Bound states of a network with 13 attractive vertices and two leads

The wires are AB, AM, BC, CF, DE, EG, GL, HI, HJ, IK, KL of length 1; CD, FH, JM, KN of length 2. Half-infinite leads start at G and I. A continuous ψ has the energy ∫ψ′² + Σαψ(vertex)², with α = −1 at A, B, D, E, F, G, H, I, J, K, L, M and N; α = 0 at C. Count the levels λ = −κ² below the continuum, and bound them.

Bounds on λ and κ are rounded outwards (lower ones down, upper ones up), and for the supersolution κ coth κℓ is rounded down and κ/sinh κℓ up. Percentages and factors come from the printed bounds, and are rounded up.

For given vertex values, named after the vertices, the least energy is approached with ψ linear on the wires and nearly constant on the leads:

A² + B² + 5C²/2 + D²/2 + E² + F²/2 + G² + 3H²/2 + I² + J²/2 + 3K²/2 + L² + M²/2 − N²/2 − 2AB − 2AM − 2BC − CD − 2CF − 2DE − 2EG − FH − 2GL − 2HI − 2HJ − 2IK − JM − 2KL − KN
= −(1/2)(N + K)² + (A − B − M)² + (1/2)(D − C − 2E)² − (E + C + G)² + (1/2)(F − 2C − H)² + 2(G + C/2 − L/2)² + (I − H − K)² + (1/2)(J − 2H − M)² + (K − H − L)² − (1/2)(L − C + 2H)² + (C − B − 2H)² − (B + 2H + M)² − (H − M)² + M².

With five negative squares, there are exactly five negative levels.

Cutting every wire at its midpoint lowers all levels, and forcing ψ = 0 at a vertex's neighbours raises the lowest. Either way, each attractive vertex is left at the centre of a star, whose κ solves one equation.

vertex | cut star | pinned star
A, B, E, L | κ[2 tanh(κ/2)] = 1, κ ≤ 1.044 | unbound: Σ1/ℓ = 2 ≥ 1
D, F, J, M | κ[tanh(κ/2) + tanh(κ)] = 1, κ ≤ 0.888 | unbound: Σ1/ℓ = 3/2 ≥ 1
G, I | κ[1 + 2 tanh(κ/2)] = 1, κ ≤ 0.624 | unbound: Σ1/ℓ = 2 ≥ 1
H, K | κ[2 tanh(κ/2) + tanh(κ)] = 1, κ ≤ 0.745 | unbound: Σ1/ℓ = 5/2 ≥ 1
N | κ[tanh(κ)] = 1, κ ≤ 1.2 | κ[coth(2κ)] = 1, κ ≥ 0.957

So −1.44 ≤ λ₁ ≤ −0.915.

For given vertex values, the least energy plus κ²∫ψ² is a quadratic form. Its matrix Q has the diagonal α + κ×(leads) + Σκ coth κℓ and the off-diagonals −κ/sinh κℓ. At κ = 1.01, (κ coth κℓ, κ/sinh κℓ) is (1.318, 0.849) for ℓ = 1; (1.046, 0.273) for ℓ = 2. Rounded down and applied to (5, 4, 2, 3, 4, 2, 4, 3, 4, 3, 9, 7, 4, 54), Q gives

A: 1.636×5 − 0.849×(4 + 4) = 1.388
B: 1.636×4 − 0.849×(5 + 2) = 0.601
C: 3.682×2 − 0.849×(4 + 2) − 0.273×3 = 1.451
D: 1.364×3 − 0.273×2 − 0.849×4 = 0.15
E: 1.636×4 − 0.849×(3 + 4) = 0.601
F: 1.364×2 − 0.849×2 − 0.273×3 = 0.211
G: 2.646×4 − 0.849×(4 + 7) = 1.245
H: 2.682×3 − 0.273×2 − 0.849×(4 + 3) = 1.557
I: 2.646×4 − 0.849×(3 + 9) = 0.396
J: 1.364×3 − 0.849×3 − 0.273×4 = 0.453
K: 2.682×9 − 0.849×(4 + 7) − 0.273×54 = 0.057
L: 1.636×7 − 0.849×(4 + 9) = 0.415
M: 1.364×4 − 0.849×5 − 0.273×3 = 0.392
N: 0.046×54 − 0.273×9 = 0.027

Such a positive vector with no negative row (a supersolution) makes Q positive semidefinite, so λ₁ ≥ −1.0201. In general Q has one negative pivot for each level below −κ². Take the pivots from A to N.

At κ = 1.006 they are 1.63, 1.19, 3.07, 1.33, 1.09, 1.12, 1.98, 2.61, 2.36, 1.05, 2.36, 0.962, 0.637, 0.00070, and at 1.005 the negative one is N's −0.00037, so −1.0121 ≤ λ₁ ≤ −1.0100.
At κ = 0.865 they are 1.48, 0.944, 2.57, 1.12, 0.776, 0.833, 1.32, 2.28, 2.00, 0.755, 1.97, 0.477, −0.0061, 0.116, and at 0.864 the negative ones are M's −0.013 and N's −0.033, so −0.7483 ≤ λ₂ ≤ −0.7464.
At κ = 0.778 they are 1.39, 0.797, 2.21, 0.991, 0.560, 0.624, 0.632, 2.03, 1.76, 0.547, 1.69, −0.506, −0.220, 0.022, and at 0.777 the negative ones are L's −0.54, M's −0.24 and N's −0.0057, so −0.6053 ≤ λ₃ ≤ −0.6037.
At κ = 0.566 they are 1.21, 0.465, 0.972, 0.631, −0.216, 1.28, 0.554, 0.514, 0.026, −119, 1.63, −0.145, 7.15, 0.014, and at 0.565 the negative ones are E's −0.22, I's −0.33, L's −0.16 and N's −0.0034, so −0.3204 ≤ λ₄ ≤ −0.3192.
At κ = 0.349 they are 1.08, 0.192, −2.35, 0.710, −0.273, 1.23, 4.21, 1.46, 0.770, −0.605, 1.58, 0.339, −0.341, 0.0093, and at 0.348 the negative ones are C's −2.4, E's −0.28, J's −0.61, M's −0.35 and N's −0.0097, so −0.12181 ≤ λ₅ ≤ −0.12110.

Against those upper bounds, κ² of the deepest cut stars overstates the binding energies by at most 43%, 47%, 81%, a factor of 3.5 and a factor of 9.1, and the supersolution, with κ set just above the numerical ground state's, overstates the first by at most 1.0%.

With R the inverse of the zero-energy form's matrix, changing one α by −1/Rᵥᵥ makes that form singular, and a level passes through zero.

vertex | α | Rᵥᵥ | the count becomes
A | −1 | 0 | 5 for every α
B | −1 | 4 | 6 for α < −5/4
C | 0 | 1 | 6 for α < −1
D | −1 | 3 | 6 for α < −4/3
E | −1 | 2 | 6 for α < −3/2
F | −1 | 2 | 6 for α < −3/2
G | −1 | 0 | 5 for every α
H | −1 | 0 | 5 for every α
I | −1 | 1 | 6 for α < −2
J | −1 | 7 | 6 for α < −8/7 ≈ −1.14
K | −1 | 2 | 6 for α < −3/2
L | −1 | 3 | 6 for α < −4/3
M | −1 | 1 | 6 for α < −2
N | −1 | 0 | 5 for every α